Proving Temple's hypothesis for ¹A₁, ³B₂ and ¹B₂ in He₃⁴⁺ beside a charge −1 (centred triangle, R = 1.25 bohr)

Two electrons move in the continuum around fixed point charges: He(2), He(3) and X form an equilateral triangle, at a distance R from He(1) at its centre, where R = 1.25. In atomic units Ĥ = h₁ + h₂ + 1/r₁₂, with h = −∇²/2 − 2/r_He(1) − 2/r_He(2) − 2/r_He(3) + 1/r_X. Energies omit the Coulomb energy among the centres, −2/1.25 + 2·4/1.25 − 2·2/2.165 + 4/2.165 = 4.8. The point group is C2v, with He(1) at (0, 0, 0.18), He(2) at (0, 1.08, −0.45), He(3) at (0, −1.08, −0.45) and X at (0, 0, 1.43). In each of the sectors ¹A₁ (totally symmetric), ³B₂ (transforming like y) and ¹B₂, the levels are E₀ ≤ E₁ ≤ …, with each multiplet counted once. How much repulsion must a bound on E₁ keep for Temple's inequality to bound E₀?

Bounds are rounded outwards (lower ones and ρ down, upper ones up). Gaps and widths come from the printed numbers, and the gaps are rounded up.

For a normalized ψ of K symmetrized correlated Gaussians, λ = ⟨Ĥ⟩ is an upper bound and r = (Ĥ − λ)ψ is the residual. If λ < ρ ≤ E₁, then (Ĥ − E₀)(Ĥ − ρ) ≥ 0, which gives Temple's E₀ ≥ λ − ‖r‖²/(ρ − λ). Even with half its kinetic energy, h is certified to stay above −7.2. So with T the electrons' kinetic energy and any s > 0, Ĥ + c ≥ (T + s)/2 for c = 14.4 + s/2. Dividing the product by Ĥ + c discounts the residual's short wavelengths, and gives the weighted bound E₀ ≥ λ − μ(ρ + c)/(ρ − λ) for a certified μ ≥ 2⟨r|(T + s)⁻¹|r⟩. Both norms are rounded up far enough to cover the rounding of λ.

The states of h below −0.99 are counted by the eigenvalues above 1 of its Birman–Schwinger kernel. Expanding that in 2600 Sturmians, with a bound on the rest, shows that eigenvalue number 15 is at most 0.976, so there are only 14: 7×a₁ + 3×b₂ + 3×b₁ + a₂. Gaussian orbitals |i⟩ approximate those, and 3×b₂ + 5×a₁ + 3×b₁ + a₂ more, marked °, allow for correlation. Bounds on their residuals prove h ≥ Σ eᵢ|i⟩⟨i| − 0.99(1 − P), where P projects on all 26. These are the main ones used below, with their radius about the centre of |charge|, their mean inverse distance from each kind of centre (which shows where they sit) and their e:

orbital | √⟨r²⟩ | ⟨1/r_He(1)⟩ | ⟨1/r_He(2)⟩ | ⟨1/r_X⟩ | e
1a₁ | 0.949 | 1.64 | 1.04 | 0.61 | −4.805
1b₂ | 1.34 | 0.82 | 1.36 | 0.48 | −3.870
2a₁ | 1.32 | 1.47 | 1.05 | 0.59 | −3.034
3a₁ | 1.7 | 0.68 | 0.75 | 0.45 | −2.082
2b₂ | 2.3 | 0.58 | 0.59 | 0.43 | −1.534
3b₂ | 2.7 | 0.45 | 0.52 | 0.39 | −1.434
5a₁ | 2.8 | 0.55 | 0.45 | 0.35 | −1.312
4b₂° | 1.7 | 1.03 | 1.02 | 0.52 | −0.789
12a₁° | 2.1 | 1.25 | 0.89 | 0.54 | −0.074

Without repulsion a configuration has its bare energy, the sum of its e. A state with an electron outside P is only known to lie above −4.805 − 0.99 = −5.795, a ceiling on every bound from these orbitals. Bazley's projection restores part of the repulsion: by Cauchy–Schwarz, 1/r₁₂ is at least the operator that is (Q r₁₂ Q)⁻¹ on a set Q of configurations and 0 elsewhere, so that replacement lowers every level. A bound is set either by an eigenvalue of the matrix inside Q or by something left outside. Q starts from the lowest two configurations. Each later step adds the lowest one outside if that holds the bound down, and otherwise the one that gains most at that step. The first few give a certificate: with their bare energies D on a diagonal and a rounded matrix M ≥ Q r₁₂ Q, completing squares in D + M⁻¹ − x leaves as many negative ones as there are eigenvalues below x. That is done with the exact M⁻¹ and shown rounded, without terms under 0.0005, and rounding M and x can leave it a little below the table's row for the same configurations. The conclusions use each table's last row, and not these short certificates. Each table also shows how far below λ the two bounds on E₀ fall with that ρ, rounded up.

¹A₁ has 12·13/2 (a₁⊗a₁) + 6·7/2 (b₂⊗b₂) + 6·7/2 (b₁⊗b₁) + 2·3/2 (a₂⊗a₂) = 123 configurations. With K = 256 (120 s), λ = −8.6141875, ‖r‖² = 0.115, s = 2, c = 15.4 and μ = 5.62×10⁻⁶.

added to Q | its bare energy | ρ set by | ρ | ρ − λ | Temple gap | weighted gap
nothing |  | 1a₁ 2a₁ | −7.839 | 0.7751875 | 0.149 | 0.0000549
(1a₁)² | −4.805 − 4.805 = −9.610 | 1a₁ 2a₁ | −7.839 | 0.7751875 | 0.149 | 0.0000549
1a₁ 2a₁ | −4.805 − 3.034 = −7.839 | (1b₂)² | −7.740 | 0.8741875 | 0.132 | 0.0000493
(1b₂)² | −3.870 − 3.870 = −7.740 | Q's matrix | −7.186 | 1.4281875 | 0.0806 | 0.0000324
(2a₁)² | −3.034 − 3.034 = −6.068 | Q's matrix | −7.159 | 1.4551875 | 0.0791 | 0.0000319
2a₁ 3a₁ | −3.034 − 2.082 = −5.116 | Q's matrix | −7.153 | 1.4611875 | 0.0788 | 0.0000318
1a₁ 5a₁ | −4.805 − 1.312 = −6.117 | Q's matrix | −7.148 | 1.4661875 | 0.0785 | 0.0000317
all 123 |  | Q's matrix | −7.084 | 1.5301875 | 0.0752 | 0.0000306

Dropping the repulsion already gives ρ > λ. For the first three, with x = −7.187:

rows of M | rows of M⁻¹, to four decimals | diagonal of D + M⁻¹ − x
1.198  −0.275  0.313 | 0.9038  0.1440  −0.1380 | −1.5192
−0.275  1.310  −0.434 | 0.1440  0.8618  0.2060 | 0.2098
0.313  −0.434  1.597 | −0.1380  0.2060  0.7092 | 0.1562

The quadratic form is about −1.519(v₁ − 0.095v₂ + 0.091v₃)² + 0.223(v₂ + 0.863v₃)² + 0.0022v₃². Outside Q nothing is below 1a₁ 3a₁ at −6.887, so E₁ ≥ −7.187, against the table's −7.186.

³B₂ has 12·6 (a₁⊗b₂) + 6·2 (b₁⊗a₂) = 84 configurations. With K = 256 (120 s), λ = −8.0527791, ‖r‖² = 0.0959, s = 5, c = 16.9 and μ = 3.66×10⁻⁶.

added to Q | its bare energy | ρ set by | ρ | ρ − λ | Temple gap | weighted gap
nothing |  | 1b₂ 2a₁ | −6.904 | 1.1487791 | 0.0835 | 0.0000319
1a₁ 1b₂ | −4.805 − 3.870 = −8.675 | 1b₂ 2a₁ | −6.904 | 1.1487791 | 0.0835 | 0.0000319
1b₂ 2a₁ | −3.870 − 3.034 = −6.904 | Q's matrix | −6.366 | 1.6867791 | 0.0569 | 0.0000229
2a₁ 4b₂° | −3.034 − 0.789 = −3.823 | Q's matrix | −6.354 | 1.6987791 | 0.0565 | 0.0000228
2a₁ 2b₂ | −3.034 − 1.534 = −4.568 | Q's matrix | −6.343 | 1.7097791 | 0.0561 | 0.0000226
2a₁ 3b₂ | −3.034 − 1.434 = −4.468 | 1a₁ 2b₂ | −6.339 | 1.7137791 | 0.0560 | 0.0000226
1a₁ 2b₂ | −4.805 − 1.534 = −6.339 | Q's matrix | −6.338 | 1.7147791 | 0.0560 | 0.0000226
all 84 |  | Q's matrix | −6.312 | 1.7407791 | 0.0551 | 0.0000223

Dropping the repulsion already gives ρ > λ. For the first three, with x = −6.355:

rows of M | rows of M⁻¹, to four decimals | diagonal of D + M⁻¹ − x
1.779  −0.375  −0.069 | 0.5884  0.1179  0.0379 | −1.7316
−0.375  1.961  −0.278 | 0.1179  0.5442  0.0824 | −0.0048
−0.069  −0.278  1.935 | 0.0379  0.0824  0.5300 | 3.0620

The quadratic form is about 3.062(v₃ + 0.012v₁ + 0.027v₂)² − 1.732(v₁ − 0.067v₂)² + 0.0008v₂². Outside Q nothing is below 1a₁ 2b₂ at −6.339, so E₁ ≥ −6.355, against the table's −6.354.

¹B₂ has 12·6 (a₁⊗b₂) + 6·2 (b₁⊗a₂) = 84 configurations. With K = 256 (120 s), λ = −7.6372190, ‖r‖² = 0.119, s = 5, c = 16.9 and μ = 5.77×10⁻⁶.

added to Q | its bare energy | ρ set by | ρ | ρ − λ | Temple gap | weighted gap
nothing |  | 1b₂ 2a₁ | −6.904 | 0.7332190 | 0.163 | 0.0000787
1a₁ 1b₂ | −4.805 − 3.870 = −8.675 | 1b₂ 2a₁ | −6.904 | 0.7332190 | 0.163 | 0.0000787
1b₂ 2a₁ | −3.870 − 3.034 = −6.904 | 1a₁ 2b₂ | −6.339 | 1.2982190 | 0.0917 | 0.0000470
1a₁ 2b₂ | −4.805 − 1.534 = −6.339 | 1a₁ 3b₂ | −6.239 | 1.3982190 | 0.0852 | 0.0000440
1a₁ 3b₂ | −4.805 − 1.434 = −6.239 | Q's matrix | −6.114 | 1.5232190 | 0.0782 | 0.0000409
1b₂ 12a₁° | −3.870 − 0.074 = −3.944 | Q's matrix | −6.107 | 1.5302190 | 0.0778 | 0.0000407
2a₁ 3b₂ | −3.034 − 1.434 = −4.468 | Q's matrix | −6.102 | 1.5352190 | 0.0776 | 0.0000406
all 84 |  | Q's matrix | −6.031 | 1.6062190 | 0.0741 | 0.0000391

Dropping the repulsion already gives ρ > λ. For the first three, with x = −6.115:

rows of M | rows of M⁻¹, to four decimals | diagonal of D + M⁻¹ − x
1.151  −0.238  0.168 | 0.9082  0.1537  −0.0525 | −1.6518
−0.238  1.325  −0.239 | 0.1537  0.7957  0.0744 | 0.0067
0.168  −0.239  2.208 | −0.0525  0.0744  0.4649 | 0.2409

The quadratic form is about −1.652(v₁ − 0.093v₂ + 0.032v₃)² + 0.243(v₃ + 0.287v₂)² + 0.0011v₂². Outside Q nothing is below 1a₁ 3b₂ at −6.239, so E₁ ≥ −6.239.

Below, E₀ is enclosed by λ and the smallest gap. Separate Ritz calculations bound E₁ from above. The width of E₀'s enclosure is given relative to the ionization energy (the ion's ground energy, from a separate trial function, less this level's upper bound: −4.804 + 8.614 = 3.810 for ¹A₁, −4.804 + 8.052 = 3.248 for ³B₂, −4.804 + 7.637 = 2.833 for ¹B₂).

sector | leading configurations of E₀ → E₁ (uncertified) | E₀ | width | E₁ | E₁ − E₀
¹A₁ | (1a₁)² (95%) → (1b₂)² (56%) | [−8.6142181, −8.6141875] | 0.00080% | [−7.084, −7.041] | [1.530, 1.574]
³B₂ | 1a₁ 1b₂ (99%) → 1b₂ 2a₁ (98%) | [−8.0528014, −8.0527791] | 0.00069% | [−6.312, −6.295] | [1.740, 1.758]
¹B₂ | 1a₁ 1b₂ (96%) → 1b₂ 2a₁ (71%) | [−7.6372581, −7.6372190] | 0.0014% | [−6.031, −5.976] | [1.606, 1.662]

The second Ritz value of ψ's Gaussians, −7.039 in ¹A₁ and −5.950 in ¹B₂, is above E₁ and would be a false ρ. The lowest triplet is ³B₂, as the same methods give ³A₁ ≥ −7.152, ³B₁ ≥ −6.452 and ³A₂ ≥ −5.845.